OHe⁹⁺ at a bond length of 0.6: finding a lower bound with a short, complete proof

An electron moves around two fixed nuclei on the z axis: A, of charge 8, at z = −0.3, and B, of charge 2, at z = 0.3. Its distances are a from A and b from B. E is the ground-state energy. In atomic units, without the constant Coulomb energy between A and B,
  H = −∇²/2 + V, with V = −8/a − 2/b.
A large variational calculation gives E ≈ −35.3530 (computed), and the continuum starts at 0. The task is to prove a lower bound without a basis set, and to find an upper bound.

Use the prolate spheroidal coordinates λ = 5(a + b)/3 and μ = 5(a − b)/3, and let p = λ² − μ², so that λ ≥ 1, −1 ≤ μ ≤ 1 and V = 20μ/p − 100λ/(3p). The lowest state is unique and has no nodes, so it is a function of λ and μ. With Δ = ∇²,
  |∇λ|² = 100(λ² − 1)/(9p), |∇μ|² = 100(1 − μ²)/(9p), ∇λ·∇μ = 0, Δλ = 200λ/(9p), Δμ = −200μ/(9p).

The local energy of φ = exp(−S) is
  W = Hφ/φ = V + ΔS/2 − |∇S|²/2.
For any state ψ of this form, integration by parts gives ⟨ψ|H − W|ψ⟩ = ∫|∇ψ − ψ∇φ/φ|²/2 ≥ 0, so E ≥ inf W (Barta's inequality). Here S must be finite inside the region. It may have cusps, but no kink across a surface, which would add a delta function to W. To be checked by hand, the proof must be short, so allow at most 25 terms in the numerator of W minus a constant, as one fraction in λ and μ. Limits are for ε → 0⁺. Proved bounds are rounded outwards, the window comes from the printed bounds, and its percentage is rounded up.

A beam search adds simple terms to S one at a time, within that limit, with constants sized from the variational calculation. At each step it keeps up to three forms of S, judged by their gap to the computed E and the length of the numerator, and in all it tries about 190. The steps below retrace the winning form, and show in hindsight that all but the last fall short of the final bound. Each new term is compared with others that are picked afterwards, from those that do clearly worse, or from the best few of those that are too long for the search.

Start with S = αλ + βμ, for which
  W = −50α²(λ² − 1)/(9p) − 50β²(1 − μ²)/(9p) + 100(α − 3)λ/(9p) + 20(9 − 5β)μ/(9p).
A search over simple configurations finds a few that bound inf W from above.
  At λ = 1, μ = 1 − ε (at B), εW tends to C₁ = 50α/9 − 50β/9 − 20/3, which must not be negative.
  At λ = 1 + ε, μ = −1 (at A), εW tends to C₂ = 50α/9 + 50β/9 − 80/3, which must not be negative.
  At λ = 1.5, μ = 1 (on the axis, 0.15 from B), W is W₁ = −50α²/9 + 40α/3 − 80β/9 − 24.
So inf W ≤ W₁ + C₁ + 13C₂/5 = −50α²/9 + 100α/3 − 100 = −50 − 50(α − 3)²/9. Whatever the coefficients, that is at most −50.

Some candidates for a term γf, with all the coefficients optimized (computed):
  f | terms in the numerator | best γ | inf W
  ln(1.5 + μ) | 11 | 0.73 | −39.3
  ln(2 − μ) | 11 | 1.7 | −35.8
  μ⁶ | 11 | −0.10 | −39.1
  μ²/(3 + λ) | 24 | −1.2 | −36.7
The winning form has f = ln(2 − μ), for which Δf = (200μ/(2 − μ) − 100(1 − μ²)/(2 − μ)²)/(9p), so that S = αλ + βμ + γ ln(2 − μ) and
  W = −50α²(λ² − 1)/(9p) + 100(α − 3)λ/(9p) + 20(9 − 5β)μ/(9p) + 100γμ/(9p(2 − μ)) − 50γ(1 − μ²)/(9p(2 − μ)²) − 50(1 − μ²)(β − γ/(2 − μ))²/(9p).
A search over simple configurations finds a few that bound inf W from above.
  At λ = 1.5, μ = −1 (on the axis, 0.15 from A), W is W₁ = −50α²/9 + 40α/3 + 80β/9 − 80γ/27 − 56.
  At λ = 1.5, μ = −2/3 (0.25 from A), W is W₂ = −50α²/13 − 200β²/117 + 50βγ/39 − 25γ²/104 + 120α/13 + 160β/39 − 185γ/104 − 456/13.
  At λ = 1, μ = −0.75 (between A and B, 0.075 from A), W is W₃ = −50β²/9 + 400βγ/99 − 800γ²/1089 + 1600α/63 + 400β/21 − 58400γ/7623 − 2320/21.
  At λ = 2, μ = 1 (on the axis, 0.30 from B), W is W₄ = −50α²/9 + 200α/27 − 100β/27 + 100γ/27 − 140/9.
So inf W ≤ 19W₁/50 + W₂/5 + 17W₃/50 + 2W₄/25 = −389α²/117 − 29β²/13 + 2098βγ/1287 − 33733γ²/113256 + 198284α/12285 + 127496β/12285 − 45071981γ/11891880 − 1373908/20475, which is concave. Whatever the coefficients, that is at most −35.42.

Some candidates for a term δf, with all the coefficients optimized (computed):
  f | terms in the numerator | best δ | inf W
  ln(2 − μ²) | 21 | −0.031 | −35.63
  λμ² | 20 | 0.027 | −35.67
  λ/(1 + λ) | 26 | −0.20 | −35.64
  μ²/λ | 28 | 0.027 | −35.65
  μ² | 13 | 0.090 | −35.52
  λμ | 14 | no gain (meaning under about 1% of what is left to gain)
The winning form has f = μ², for which Δf = 200(1 − 3μ²)/(9p), so that S = αλ + βμ + γ ln(2 − μ) + δμ² and
  W = 100δ(1 − μ²)/(9p) − 50α²(λ² − 1)/(9p) + 100(α − 3)λ/(9p) + 20(9 − 5β)μ/(9p) − 200δμ²/(9p) + 100γμ/(9p(2 − μ)) − 50γ(1 − μ²)/(9p(2 − μ)²) − 50(1 − μ²)(β + 2δμ − γ/(2 − μ))²/(9p).
A search over simple configurations finds a few that bound inf W from above.
  At λ = 1.25, μ = −0.75 (0.15 from A), W is W₁ = −25α²/8 − 175β²/72 + 175βγ/99 + 175βδ/24 − 350γ²/1089 − 175γδ/66 − 175δ²/32 + 125α/9 + 25β/3 − 3650γ/1089 − 275δ/36 − 170/3.
  At λ = 1.25, μ = −1 (on the axis, 0.075 from A), W is W₂ = −50α²/9 + 2000α/81 + 1600β/81 − 1600γ/243 − 3200δ/81 − 2960/27.
  At λ = 1.1, μ = −0.5 (0.18 from A), W is W₃ = −175α²/144 − 625β²/144 + 125βγ/36 + 625βδ/72 − 25γ²/36 − 125γδ/36 − 625δ²/144 + 1375α/108 + 625β/108 − 325γ/108 + 625δ/216 − 875/18.
  At λ = 2, μ = 1 (on the axis, 0.30 from B), W is W₄ = −50α²/9 + 200α/27 − 100β/27 + 100γ/27 − 200δ/27 − 140/9.
So inf W ≤ 178827W₁/357200 + 89073W₂/357200 + 23W₃/100 + W₄/50 = −381829α²/114304 − 2278739β²/1028736 + 108247βγ/64296 + 5809267βδ/1028736 − 453527γ²/1414512 − 546787γδ/257184 − 15373901δ²/4114944 + 1040747α/64296 + 665761β/64296 − 1856755γ/471504 − 6768247δ/514368 − 3600509/53580, which is concave. Whatever the coefficients, that is at most −35.48.

Some candidates for a term ηf, with all the coefficients optimized (computed):
  f | terms in the numerator | best η | inf W
  μ²/(0.3 + μ²) | 37 | −0.013 | −35.507
  ln(0.3 + μ²) | 25 | 0.017 | −35.519
  1/(1.5 + μ) | 25 | −0.0041 | −35.503
  ln(1 + λ) | 20 | −0.19 | −35.394
The winning form has f = ln(1 + λ), for which Δf = 100/(9(λ² − μ²)), so that S = αλ + βμ + γ ln(2 − μ) + δμ² + η ln(1 + λ).
The optimum has α ≈ 2.52, β ≈ 3.30, γ ≈ 2.25, δ ≈ 0.0894 and η ≈ −0.192. To leave room to round the coefficients, aim for E ≥ −35.4.

Round the coefficients to fractions one at a time, optimizing the rest again. Repeat with larger denominators, and keep the shortest proof found. With S = 2.524λ + 3.304μ + 2.256 ln(2 − μ) + 0.09μ² − 0.191 ln(1 + λ),
  p(V + 35.4) = 177λ²/5 − 100λ/3 + 20μ − 177μ²/5
  pΔS/2 = 1262λ/45 − 191λ/(90(1 + λ)) + 191(λ² − 1)/(180(1 + λ)²) + (1 − μ²) − 1652μ/45 − 2μ² + 376μ/(15(2 − μ)) − 188(1 − μ²)/(15(2 − μ)²)
  p|∇S|²/2 = 50(631/250 − 191/(1000(1 + λ)))²(λ² − 1)/9 + 50(1 − μ²)(413/125 + 9μ/50 − 282/(125(2 − μ)))²/9
The variables separate, as p(W + 35.4) = F + G with
  F = −238λ/45 + 177λ²/5 − 191λ/(90(1 + λ)) + 191(λ² − 1)/(180(1 + λ)²) − 50(631/250 − 191/(1000(1 + λ)))²(λ² − 1)/9
  G = (1 − μ²) − 752μ/45 − 187μ²/5 + 376μ/(15(2 − μ)) − 188(1 − μ²)/(15(2 − μ)²) − 50(1 − μ²)(413/125 + 9μ/50 − 282/(125(2 − μ)))²/9
Numerically, F is lowest near λ = 1.17, at 29.0485, and G near μ = 1.00, at −29.0444. As p > 0, it is enough to prove F ≥ 29.046 and G ≥ −29.046.
Clearing the denominators of F,
  N = 180000(1 + λ)(F − 29.046) = 23609 − 37185λ + 13592λ² + 1424λ³
Put λ = 1 + w, with w ≥ 0. Then
  N = 1440 − 5729w + 17864w² + 1424w³
Rounding each coefficient down gives N ≥ 200Q, where
  Q = 7 − 29w + 85w² + 7w³
    Its terms come closest to cancelling near w = 0.28, so try simple squares, including some that are small there, and choose among them by linear programming:
    = 6(1 − 3w)² + 1 + 7w + 31w² + 7w³
Clearing the denominators of G,
  M = 22500(29.046 + G)(2 − μ)² = 54652 + 122932μ − 78029μ² − 255552μ³ + 19502μ⁴ + 132480μ⁵ + 4050μ⁶
Put μ = 2v − 1, with 0 ≤ v ≤ 1. Then
  M = 315 + 144852v − 1833644v² + 7281920v³ − 9314368v⁴ + 3461760v⁵ + 259200v⁶
    = 10v(1617 + 100v)(3 − 19v + 16v²)² + 58448v⁵(1 − v)² + (1 − v)³(945 + 801v + 1776v² + 127616v⁴)/3 + 10v³(1 − v³)(752 + 1593v) + 43v⁴/3 + 62v⁷/3
In the final forms, every term is a product of squares and of factors that are nonnegative in the allowed ranges, so W ≥ −35.4 everywhere, and E ≥ −35.4.

For an upper bound, try ψ = P exp(−S), with S = αλ and P a polynomial. With the parameters optimized (computed), a constant polynomial gives −21.6632. Add up to three more terms, one at a time, for as long as each closes at least 5% of the gap to the computed E and leaves the working short.
For the first of them, 10 candidates are tried. The best, and a few of those that do clearly worse, would give:
  λ³: −21.6656
  λ²: −21.6659
  μ: −29.3438
  μ²: −22.7576
  λ: −21.6662
Keep μ.
The other nine are tried for the next term, and are listed in the same way:
  μ³: −29.6755
  μ²: −33.8735
  λ²: −29.3438
Keep μ².
The other eight are tried for the next term, and are listed in the same way:
  μ³: −35.1477
  λ²: −33.8735
  λμ: −33.8735
  λ: −33.8735
  λμ²: −33.8735
Keep μ³.

Take S = 12λ/5 and P = 2 − 5μ + 9μ² − 6μ³. By the variational principle E ≤ ⟨WP² + |∇P|²/2⟩/⟨P²⟩, where ⟨X⟩ is the mean of X with weight exp(−2S). Here
  W = V + ΔS/2 − |∇S|²/2 = 4(24 − 5λ + 15μ − 24λ²)/(3p)
  P² = 4 − 20μ + 61μ² − 114μ³ + 141μ⁴ − 108μ⁵ + 36μ⁶
  |∇P|²/2 = 50(25 − 180μ + 479μ² − 468μ³ − 180μ⁴ + 648μ⁵ − 324μ⁶)/(9p)
The volume element is proportional to λ² − μ², with μ from −1 to 1 and λ from 1 to ∞. Every integrand is then a polynomial times exp(−kλ), and the integrals Aₙ of λⁿ exp(−kλ) obey Aₙ = A₀ + nAₙ₋₁/k.
With the exact means, ⟨P²⟩ ≈ 41.90815 and ⟨WP² + |∇P|²/2⟩ ≈ −1472.443, which proves E ≤ −35.1350.

Together, −35.4 ≤ E ≤ −35.1350, a window of 0.265. The continuum starts at 0, so the state is bound, and the window is at most 0.76% of its binding energy.